Ground state of 4 logarithmic charges on the half-line x > −2 beside 2 fixed charges

4 classical unit charges move on the half-line x > −2, with the pair energy −ln|x − x′|. Each also has the energy U(x) = x − ln|x + 2| − 5 ln|x|, from a uniform field, a charge 1 fixed at −2 and a charge 5 fixed at 0. Find the lowest energy E₀, and how many charges lie on each side of 0.

Bounds, including the cost of any other n, are rounded outwards (lower ones down, upper ones up). Gaps come from the printed bounds.

With the order fixed, and the number n of charges left of 0, every term is convex, so the energy lies above its tangent plane and a stationary point is that sector's minimum. Following Stieltjes, let y = Π(x − x_i). The force on x_i from the other mobile charges is y″/(2y′), and must equal U′ = 1 − 1/(x + 2) − 5/x. So (x² + 2x)y″ + (−2x² + 8x + 20)y′ vanishes at all 4 zeros of y, and is a multiple of y. The leading power fixes the factor as −8x + λ, with λ still free.

Moving −8xy to the left leaves a tridiagonal eigenvalue problem for λ:
1 ↦ 8x
x ↦ 6x² + 8x + 20
x² ↦ 4x³ + 18x² + 44x
x³ ↦ 2x⁴ + 30x³ + 72x²
x⁴ ↦ 44x⁴ + 104x³
The leading minors of λ minus this matrix, by the three-term recursion, are
λ
λ² − 8λ − 160
λ³ − 26λ² − 280λ + 2880
λ⁴ − 56λ³ + 212λ² + 13584λ − 40320
λ⁵ − 100λ⁴ + 2468λ³ + 9664λ² − 579776λ + 1175040

The last has 5 real roots. Each gives a y with a different n, as isolating its zeros in interval arithmetic shows, so every sector is covered. Σx and E use the unrounded zeros.
λ | Σx | zeros | n | E, at least
−14.018 | 29.009 | 3.195, 5.427, 8.246, 12.141 | 0 | −25.8302
2.141 | 20.929 | −1.761, 4.298, 7.224, 11.169 | 1 | −27.281576
18.946 | 12.527 | −1.849, −1.478, 5.874, 9.979 | 2 | −24.2309
36.825 | 3.587 | −1.89, −1.632, −1.22, 8.33 | 3 | −16.7548
56.106 | −6.053 | −1.915, −1.718, −1.414, −1.006 | 4 | −4.6601
Each sector attains its E, so −27.281576 ≤ E₀ ≤ −27.281575, with n = 1. Any other n costs at least 1.4 more. For n = 1, y ≈ x⁴ − 20.93x³ + 119.8x² − 65.40x − 610.8.

Cluster bounds, for comparison. Averaging over all subsets of m charges, E is 12/(m(m − 1)) times the mean energy of a subset in the weaker field tU, with t = (m − 1)/3. The same equation gives a subset's minimum. The last column is the gap per pair, relative to the unit coupling.
m | t | best positions | minimum | factor | lower bound | gap
2 | 1/3 | −1.759, 8.28 | −4.89954 | 6 | −29.398 | 35%
3 | 2/3 | −1.761, 5.256, 10.208 | −14.09161 | 2 | −28.184 | 15%